Bounds on ground-state correlations in the extended Hubbard model on a chain with hexagons and five sites per cell at n = 1

Spin-½ electrons move on an infinite one-dimensional lattice with sites A, B, C, D and E in each cell. Each cell's bonds, with the far end's cell offset in brackets, are of four types:
  α: A–E, C–E
  β: B–D
  γ: D–E
  δ: B–E(1), E–B(1)
Coordination numbers are 1 for A and C, 3 for B, 2 for D, and 5 for E.

  H = Σ_bonds [−t T_ij + V q_i q_j] + Σ_sites (U/2) q_i²,

with T_ij = Σ_σ (c†_iσ c_jσ + h.c.) and q_i = n_i − 1. Here t = 1, V = −0.5 and U = 8. There is n = 1 electron per site, and e is the ground-state energy per site. What can be proved about ⟨q(A0)²⟩ and ⟨q(D0) q(E0)⟩ and about other local means, in any ground state averaged over the translations and point symmetries of H? Sites are named by position, so B1 is site B of cell 1.

Bounds and proved ranges are rounded outwards (lower ends down, upper ends up). Percentages and ratios come from the printed numbers.

Averaging also over spin rotations and the particle–hole symmetry changes none of the means bounded here. The state's expectation values (moments) have the given density, and obey four more kinds of constraint. Minimizing and maximizing a mean over all symmetric moments that do so is a semidefinite program, whose dual certifies the range.

Positivity: ⟨O†O⟩ ≥ 0 for every O on one bond, and for all linear combinations of the following. Operators are taken from windows: those of radius 0 to 2, counted in bonds, around the sites D0 E0 hold 2, 7 and 13 sites. The largest supplies c_i; b_i. That of radius 1 supplies S_i; {n_i, n_i²}; c_i c_i; c†_i c_j; c_i c_j; q_i c_j; S_i c_j; c†_i c_j c_j; S_i S_j; S_i c_l; q_i c_l. Here a pair i, j is a bond; l is two bonds from i; b_iσ = (2n_i,−σ − 1)c_iσ; S is the spin. Adjoints and all spin components are included. Positivity is also imposed for all O on the sites B0 D0 E0 and A0 E0 B1. These involve 727 moments and give e ≥ −0.3657.

Energy: a ground state lies below every trial state. Uncorrelated sites, filled at random so as to minimize just the on-site terms, have energy 0. A Hartree–Fock state in a doubled cell (local spins up to 0.49, hardly any net spin) gives e ≤ −0.2739. Matrix-product states of bond dimension 16, 40 and 100 give e ≤ −0.3198, −0.3253 and −0.3264. So the moments' energy is held below −0.3264.

Stationarity: ⟨[H, O]⟩ = 0 for every number-conserving O. A search among O of low degree gave 15 independent equations with no new moments, raising the bound to −0.3649.

Stability: the state is a ground state of H − μN for some chemical potential μ, so ⟨O†[H − μN, O]⟩ ≥ 0. This is imposed for linear combinations of one-site operators from the window of radius 1. Particle–hole symmetry allows μ = 0, so they may add or remove particles. For Hermitian O it is the sum rule ⟨[O, [H, O]]⟩ ≥ 0:
  O = q(A0) gives ⟨T(A0,E0)⟩ ≥ 0.

The table has the proved ranges as constraints are added, and then as some are weakened again.
constraints | ⟨q(A0)²⟩ | ⟨q(D0) q(E0)⟩ | seconds
single bonds and energy | 0.0000 to 0.5512 | −0.531 to 0.427 | 0.1
positivity and energy | 0.0048 to 0.0910 | −0.095 to 0.029 | 4
+ stationarity | 0.0145 to 0.0615 | −0.063 to 0.020 | 4
+ stability | 0.0145 to 0.0566 | −0.061 to 0.018 | 3
all four, with the mean-field ceiling −0.2739 | 0.0026 to 0.0645 | −0.073 to 0.034 | 4
no energy ceiling | 0.0000 to 0.0676 | −0.080 to 0.042 | 5
no energy ceiling and no stability | 0.0000 to 1.0000 | −0.995 to 1.000 | 4
For ⟨q(A0)²⟩, stationarity narrows the range by 45%, and stability then narrows it by 10%. With no ceiling it is 1.6 times as wide, and there stability cuts 93% of the range. For ⟨q(D0) q(E0)⟩, stationarity narrows the range by 33%, and stability then narrows it by 4.8%. With no ceiling it is 1.5 times as wide, and there stability cuts 94% of the range.

With all constraints, the proved ranges are these, beside uncertified values.
mean | bonds apart | proved range | best trial state | mean field
⟨q(A0)²⟩ | 0 | 0.0145 to 0.0566 | 0.0339 | 0.0262
⟨q(B0)²⟩ | 0 | 0.037 to 0.192 | 0.088 | 0.076
⟨q(E0)²⟩ | 0 | 0.101 to 0.211 | 0.127 | 0.123
⟨q(D0)²⟩ | 0 | 0.036 to 0.133 | 0.068 | 0.052
⟨T(B0,D0)⟩ | 1 | 0.288 to 0.940 | 0.695 | 0.454
⟨T(E0,B1)⟩ | 1 | 0.236 to 0.781 | 0.424 | 0.435
⟨T(A0,E0)⟩ | 1 | 0.244 to 0.652 | 0.554 | 0.446
⟨T(D0,E0)⟩ | 1 | 0.077 to 0.820 | 0.457 | 0.441
⟨S(B0)·S(D0)⟩ | 1 | −0.684 to 0.003 | −0.497 | −0.237
⟨S(D0)·S(E0)⟩ | 1 | −0.540 to 0.172 | −0.232 | −0.224
⟨S(A0)·S(E0)⟩ | 1 | −0.441 to −0.012 | −0.350 | −0.230
⟨S(E0)·S(B1)⟩ | 1 | −0.408 to 0.055 | −0.195 | −0.218
⟨q(D0) q(E0)⟩ | 1 | −0.061 to 0.018 | −0.022 | −0.024
⟨q(A0) q(E0)⟩ | 1 | −0.042 to −0.006 | −0.029 | −0.025
⟨q(B0) q(D0)⟩ | 1 | −0.073 to 0.007 | −0.037 | −0.026
⟨q(E0) q(B1)⟩ | 1 | −0.067 to 0.019 | −0.020 | −0.024

The sign of the spin correlation is antiferromagnetic for ⟨S(A0)·S(E0)⟩, and left open for ⟨S(B0)·S(D0)⟩, ⟨S(D0)·S(E0)⟩ and ⟨S(E0)·S(B1)⟩. The ranges prove, for instance, ⟨q(E0)²⟩ > ⟨q(A0)²⟩. They exclude none of the mean-field values. The energy itself is known to 12% of the 0.3264 gained over the uncorrelated sites: −0.3649 ≤ e ≤ −0.3264.